Certified correlations of the spin-½ Heisenberg period-three chain

Each cell n ∈ ℤ has spins aₙ, bₙ and cₙ of length ½ (ħ = 1), and

H = Σₙ [aₙ·bₙ + 0.5 bₙ·cₙ + 0.25 cₙ·aₙ₊₁].

Bound the mean of O = aₙ·bₙ, averaged over n, in every ground state, and then other correlations.

Bounds, including those on probabilities, are rounded outwards (lower ones down, upper ones up). Widths and probabilities come from the printed bounds.

The spectrum of O runs from −0.75 to 0.25. A matrix-product state of bond dimension χ = 48 has energy at most U = −0.855 per cell. A ground state of H is a trial state for H + tΣₙO, so if that operator's energy is at least L(t), then t⟨O⟩ ≥ L(t) − U.

For t = 1, that operator is the sum of the translates of

K = 2 a₂·b₂ + 0.5 b₂·c₂ + 0.25 c₁·a₂.

For total spin 0, with c₁ + a₂ of length 0 or 1, the matrix is [[−9/16, √3/2], [√3/2, −13/16]]. The sectors of K begin at −1.5625 for total spin 0, −1.522 for 1 and 0.6875 for 2. So ⟨O⟩ ≥ (−1.5625 + 0.855)/1 ≥ −0.708.

For t = −0.5, take

K = 0.35 a₁·b₁ + 0.15 a₂·b₂ + 0.5 b₁·c₁ + 0.25 c₁·a₂.

The sectors of K begin at −0.5921 for total spin ½, −0.386 for 3/2 and 0.3125 for 5/2. So ⟨O⟩ ≤ (−0.593 + 0.855)/(−0.5) ≤ −0.524.

Averaged over translations, any state's density matrix on the consecutive sites a₁, b₁, c₁, a₂, b₂, c₂, a₃, b₃, c₃, a₄, b₄ (written a₁…b₄) has equal marginals on its first and last eight spins. Minimizing the energy over all such matrices, at round values of t picked with hindsight from the optimization below, gives:

t | L(t) | ⟨O⟩
−0.5 | −0.573 | ≤ −0.564
−0.2 | −0.7360 | ≤ −0.595
−0.1 | −0.7967 | ≤ −0.583
0.1 | −0.9244 | ≥ −0.694
0.2 | −0.9907 | ≥ −0.679
0.5 | −1.197 | ≥ −0.684

With t optimized for each side, and shown rounded, the interval closes as follows. Each row rests on separate certificates, which are not printed. Widths are fractions of the operator's spectral range.

best cluster tried of each length, by L(0) | L(0) | best t (lower, upper) | ⟨O⟩ | width | time
c₁…c₂ | −0.889 | 0.835, −0.366 | −0.707 to −0.435 | 27% | 0.2 s
a₁…b₂ | −0.877 | 0.72, −0.3908 | −0.705 to −0.530 | 18% | 0.06 s
a₁…c₂ | −0.877 | 0.72, −0.3908 | −0.705 to −0.530 | 18% | 0.08 s
c₁…c₃ | −0.8619 | 0.32, −0.225 | −0.682 to −0.576 | 11% | 0.1 s
b₁…c₃ | −0.8615 | 0.31, −0.219 | −0.681 to −0.579 | 10% | 0.2 s
a₁…c₃ | −0.8599 | 0.27, −0.199 | −0.678 to −0.592 | 8.6% | 0.3 s
a₁…a₄ | −0.8599 | 0.27, −0.198 | −0.678 to −0.592 | 8.6% | 0.8 s
a₁…b₄ | −0.8596 | 0.26, −0.193 | −0.678 to −0.595 | 8.3% | 2 s

Without any U, a₁…b₄ allows −0.75 to 0.25; with U = −0.437 (χ = 1), −0.75 to −0.032; with U = −0.841 (χ = 2), −0.709 to −0.544; with U = −0.8534 (χ = 4), −0.683 to −0.587.

The same method bounds other means. The last two columns, from the density matrix that gives L(0) and from the trial state, are uncertified.

operator | spectral range | proved on a₁…b₄ | width | at L(0) | trial state
aₙ·bₙ | 1 | −0.678 to −0.595 | 8.3% | −0.639 | −0.643
bₙ·cₙ | 1 | −0.375 to −0.247 | 13% | −0.312 | −0.304
cₙ·aₙ₊₁ | 1 | −0.317 to −0.197 | 12% | −0.258 | −0.240
aₙ·cₙ | 1 | 0.173 to 0.227 | 5.4% | 0.204 | 0.200
bₙ·aₙ₊₁ | 1 | 0.032 to 0.116 | 8.4% | 0.075 | 0.069
cₙ·bₙ₊₁ | 1 | 0.131 to 0.196 | 6.5% | 0.167 | 0.156
aₙ·aₙ₊₁ | 1 | −0.138 to −0.032 | 11% | −0.083 | −0.075
bₙ·bₙ₊₁ | 1 | −0.105 to −0.014 | 9.1% | −0.059 | −0.053
cₙ·cₙ₊₁ | 1 | −0.413 to −0.305 | 11% | −0.365 | −0.324

These averages over n have consequences. The spins aₙ and bₙ are entangled for at least some n, as −0.595 < −0.25, the limit for separable states, and form a singlet with mean probability 84.5 to 92.8%. The spins cₙ and cₙ₊₁ are entangled for at least some n, as −0.305 < −0.25, and form a singlet with mean probability 55.5 to 66.3%.